Free energy of the general five-state clock model on the square lattice

The infinite square lattice has a site at each integer (x,y). Bonds join sites that differ by (1,0) or (0,1). Each site has an arrow at 0 to 4 times 72°. δᵢⱼ is 1 for parallel arrows, aᵢⱼ is 1 for arrows 72° apart, and both are otherwise 0. The Boltzmann weight has a factor (10/11)^δᵢⱼ · (3/2)^aᵢⱼ for each bond. Z sums these weights on a box of N sites with free boundaries. Bound p = lim (ln Z)/N, which is −βf per site.

Bounds are rounded outwards (lower ones down, upper ones up). Gaps and percentages come from the printed numbers.

The best product state found is uniform. By Gibbs–Bogoliubov, p is at least any state's entropy plus its mean log weight, here ln 5 + (2/5) ln(10/11) + (4/5) ln(3/2), so p ≥ 1.8956.

Order the sites by y, then x, and write the weight as a product of one factor W per site, which depends on that site and on a few earlier ones, its shield. Summing over the last site turns its W into a number R(shield), and so on backwards, so each site multiplies Z by between min R and max R. Moving a positive factor from some sites in one W to their translates in another leaves p unchanged, and can make R more even. Site 0 is the origin, and its shield is the first k of 1, 2, … = (−1,0), (0,−1), (1,−1), (2,−1), (3,−1), (−2,0), (4,−1). Shield states are listed up to rotations and reflections of all the spins together.

With nothing moved, only the sites that interact with site 0 matter.
W = (10/11)^(δ₀₁ + δ₀₂) · (3/2)^(a₀₁ + a₀₂), so R(00) = 100/121 + 2×9/4 + 2 = 1773/242, R(01) = 2×15/11 + 2×3/2 + 1 = 74/11, R(02) = 2×10/11 + 9/4 + 2×3/2 = 311/44.
Hence 74/11 ≤ e^p ≤ 1773/242, and 1.906 ≤ p ≤ 1.992.

At k = 3, move factors from 1,2 to 0,3 and 2,3 to 1,0.
W = (10/11)^(δ₀₁ + δ₀₂) · (3/2)^(a₀₁ + a₀₂) · (30/29)^(δ₀₃ − δ₁₂) · (58/61)^(a₀₃ − a₁₂) · (95/94)^(a₀₁ − a₂₃), so R(000) = 6.940, R(001) = 0.7516 + 2.2500 + 0.9095 + 0.9565 + 2.1750 ≈ 7.043, R(002) = 7.006, R(010) = 1.4680 + 1.3636 + 1.5610 + 1.0407 + 1.5000 ≈ 6.933, R(011) = 7.009, R(012) = 6.965, R(013) = 6.988, R(014) = 7.040, R(020) = 6.953, R(021) = 7.022, R(022) = 6.954, R(023) = 6.966, R(024) = 7.042.
Hence, rounding outwards, 6.933 ≤ e^p ≤ 7.043, and 1.936 ≤ p ≤ 1.953.

At k = 4, move factors from 1,2 to 0,3; 1,3 to 0,4 and 2,3 to 1,0.
W = (10/11)^(δ₀₁ + δ₀₂) · (3/2)^(a₀₁ + a₀₂) · (55/53)^(δ₀₃ − δ₁₂) · (39/41)^(a₀₃ − a₁₂) · (123/122)^(a₀₄ − a₁₃) · (114/113)^(a₀₁ − a₂₃). The 63 sums run from R(0001) = 0.8332 + 2×2.0807 + 0.9715 + 0.9636 ≈ 6.930 to R(0020) = 0.796 + 2.098 + 1 + 0.917 + 2.205 = 7.016.
Hence, rounding outwards, 6.929 ≤ e^p ≤ 7.017, and 1.935 ≤ p ≤ 1.949.

Next, arbitrary moved factors are optimized for each side separately, the lower one by a local search. The upper bound is then the Markov entropy decomposition, which replaces the entropy per site by that of a site given its shield. Gaps are relative to Δ = p − 1.8957, the gain over uniformly random states, which is 0.0490 at the midpoint of the best bounds.
k | shield states | p ≥ | p ≤ | gap/Δ | time
2 | 3 | 1.906 | 1.992 | 176% | 0.04 s
3 | 13 | 1.937 | 1.951 | 29% | 0.04 s
4 | 63 | 1.9433 | 1.9460 | 5.5% | 0.06 s
5 | 313 | 1.9436 | 1.9459 | 4.7% | 0.09 s
6 | 1,563 | 1.94446 | 1.94490 | 0.90% | 0.4 s
7 | 7,813 | 1.94451 | 1.94484 | 0.67% | 8 s

Adding (1,−1) at k = 3 divides the gap by 6.1, while adding (3,−1) at k = 5 removes 15% of it. The Bethe approximation, 1.94355, lies 2.0% of Δ below the best lower bound. At k = 5, the upper bound is 1.992 with nothing moved, no better with one-site factors, 1.9460 with pairs and 1.9459 with triples, as with all factors.

The local distribution that attains the k = 7 upper bound has, uncertified, ⟨δᵢⱼ⟩ = 0.151 and ⟨aᵢⱼ⟩ = 0.514, against 0.200 and 0.400 in the product state. With the weight (3/2)^(aᵢⱼ) changed to w^(aᵢⱼ), the bounds on p are these.
w | product state ≥ | k = 5 ≥ | k = 5 ≤
8/7 | 1.678 | 1.685885 | 1.685940
5/4 | 1.749 | 1.76674 | 1.76702
4/3 | 1.801 | 1.82746 | 1.82809
3/2 | 1.895 | 1.9436 | 1.9459
5/3 | 1.979 | 2.0536 | 2.0587
2 | 2.125 | 2.257 | 2.274
3 | 2.671 | 2.772 | 2.857